Bounds at every coupling for a quadratic-plus-sextic potential in two dimensions

A particle in two dimensions has H = −∇² + V with V = −4r² + gr⁶ (ħ²/2m = 1). E₀ is its lowest energy with angular momentum ℓ = 3. Enclose E₀ for every g > 0 between two values of a single function.

Bounds are rounded outwards (lower ones down, upper ones up). Percentage gaps come from the rounded numbers as printed.

Writing ψ = r³e^(3iθ)f(r) makes f a radial function in 8 dimensions, with ∇²f = f″ + 7f′/r and weight r⁷.

With s = √⟨r²⟩, the uncertainty principle puts the kinetic energy at or above 16/s², and ⟨r⁶⟩ ≥ s⁶. So E₀ ≥ ε(g), the minimum of Φ(s) = gs⁶ − 4s² + 16/s². Setting Φ′ = 0 gives
  g = 4/(3s⁴) + 16/(3s⁸) and ε = 64/(3s²) − 8s²/3
which is the global minimum, as Φ(t) − ε = (t² − s²)²[16/s⁴ + g(t⁴ + 2s²t²)]/t².

The state f = e^(−ar²/2) with a = 4/s² saturates the first inequality, but has ⟨r⁶⟩ = 120/a³ = 15s⁶/8. So ε(g) ≤ E₀ ≤ ε(15g/8), and as g → ∞ the ratio of the bounds tends to (15/8)^(1/4) ≈ 1.17. At g = 1/10, 1 and 10, Φ is least near s = 2.017, 1.324 and 0.9457, and at 15/8 times those couplings near 1.777, 1.201 and 0.8689.

At three couplings, the last bounds on E₀ and their gap as a share of the kinetic energy are
g | lower | upper | numerical (uncertified) | kinetic energy (uncertified) | gap
1/10 | −5.7 | −1.6 | −2.9 | 5.06 | 81%
1 | 7.5 | 11.0 | 10.3 | 10.8 | 32%
10 | 21.4 | 26.3 | 25.4 | 20.7 | 24%